Nucleation of superconductivity at a surface in a stepped magnetic field

The linearized Ginzburg–Landau operator H = −∂²/∂x² + (−i∂/∂y − A(x))² + V(x) acts in the continuum half-plane, with ∂ψ/∂x = 0 at x = 0. The field B = A′ is 0 for 0 < x < 1 and 1 for x > 1, and A(0) = 0. V is 0.5 for 0 < x < 1, and otherwise 0. Enclose E, the bottom of the spectrum.

Bounds are rounded outwards (lower ones down, upper ones up), and the least values of G and the parabolas' minima are rounded down. Gaps come from the printed numbers.

Here A = 0 and x − 1 in turn. For ψ = e^(iky)f(x), the potential for f is (A − k)² + V, with lowest level E(k).

From above, take f = 63 − 4x − 4x² on 0 < x < 3.5, and 0 elsewhere.
x | ∫f² | ∫f′² | ∫Af² | ∫A²f²
0 to 1 | 53483/15 | 208/3 | 0 | 0
1 to 3.5 | 18875/6 | 3880/3 | 53125/24 | 400625/168
The best k is ⟨A⟩ ≈ 0.3298, with energy 0.2030 + 0.3553 − 0.1088 + 0.2656 (the last from V), so E ≤ 0.716.

At k = 0.3, for any continuous F, expanding ∫(f′ + Ff)² ≥ 0 bounds E(k) by the least of G = F′ − F² + (A − 0.3)² + V.
x | F | G | least
0 to 0.25 | 0.04x | 0.63 − 0.0016x² | 0.629
0.25 to 0.5 | 0.04x | 0.63 − 0.0016x² | 0.629
0.5 to 0.75 | 0.04x | 0.63 − 0.0016x² | 0.629
0.75 to 1 | 0.04x | 0.63 − 0.0016x² | 0.628
1 to 1.25 | −0.64 + 0.68x | 1.9604 − 1.7296x + 0.5376x² | 0.638
1.25 to 1.5 | −0.74 + 0.76x | 1.9024 − 1.4752x + 0.4224x² | 0.640
1.5 to 1.75 | −0.8 + 0.8x | 1.85 − 1.32x + 0.36x² | 0.642
1.75 to 2 | −0.8 + 0.8x | 1.85 − 1.32x + 0.36x² | 0.640
2 to 2.25 | −0.8 + 0.8x | 1.85 − 1.32x + 0.36x² | 0.650
2.25 to 2.5 | −0.62 + 0.72x | 2.0256 − 1.7072x + 0.4816x² | 0.622
above 2.5 | −1.32 + x | 0.9476 + 0.04x | 1.047
The boundary term has the right sign, as F(0) = 0 ≥ 0, so E(0.3) ≥ 0.622, against an uncertified estimate of 0.660.

Outside −2.5 ≤ k ≤ 2.5, |A − k| ≥ 2.5 for 0 ≤ x ≤ 1. Any zero of A − k then has 2.5 magnetic lengths of uniform field on each side. Cut out with Neumann ends, that oscillator starts above 0.98|B|, and the potential is higher everywhere else, so E(k) ≥ 0.98. In between, E(k) − k² is a minimum of functions linear in k, so it's concave and lies above its chords. Fine step potentials bound E(k) at each node:
k | E(k) ≥ | parabola below E back to the last node (rounded) | its minimum
−2.5 | 7.433 | – | –
−0.3 | 0.909 | k² − 0.1655k + 0.7694 | 0.909 at −0.3
0.2 | 0.664 | k² − 0.3900k + 0.7020 | 0.663 at 0.20
0.31 | 0.660 | k² − 0.5464k + 0.7333 | 0.658 at 0.27
0.5 | 0.688 | k² − 0.6626k + 0.7693 | 0.659 at 0.33
1 | 0.866 | k² − 1.1440k + 1.0100 | 0.682 at 0.57
1.7 | 0.990 | k² − 2.5229k + 2.3889 | 0.797 at 1.26
2.5 | 0.999 | k² − 4.1888k + 5.2209 | 0.834 at 2.09
The weakest stretch, 0.2 to 0.31, gives E ≥ 0.658.

Finite elements at k = 0.279 give E ≤ 0.660016. Adding nodes where the bound is weakest, with each E(k) bounded to five places:
nodes | weakest k | lower | gap/max abs(B) | seconds
2 | 0.64 | −2.5 | 3.2 | 0.5
4 | 1.71 | 0.36 | 0.30 | 0.8
7 | 0.10 | 0.6547 | 0.0053 | 1
10 | 0.28 | 0.659968 | 4.8e-5 | 2
With 10 nodes, the parabolas stay above the unrounded upper bound outside [0.2, 0.31], so any minimizing k lies there.

At k = 0.279, ⟨x⟩ ≈ 1.01, ⟨(A − k)²⟩ ≈ 0.185 and E″ ≈ 1.3, and the regions hold 0.5348 and 0.4652 of the state (uncertified). The band dips at least 0.339 below the bulk Landau level 1.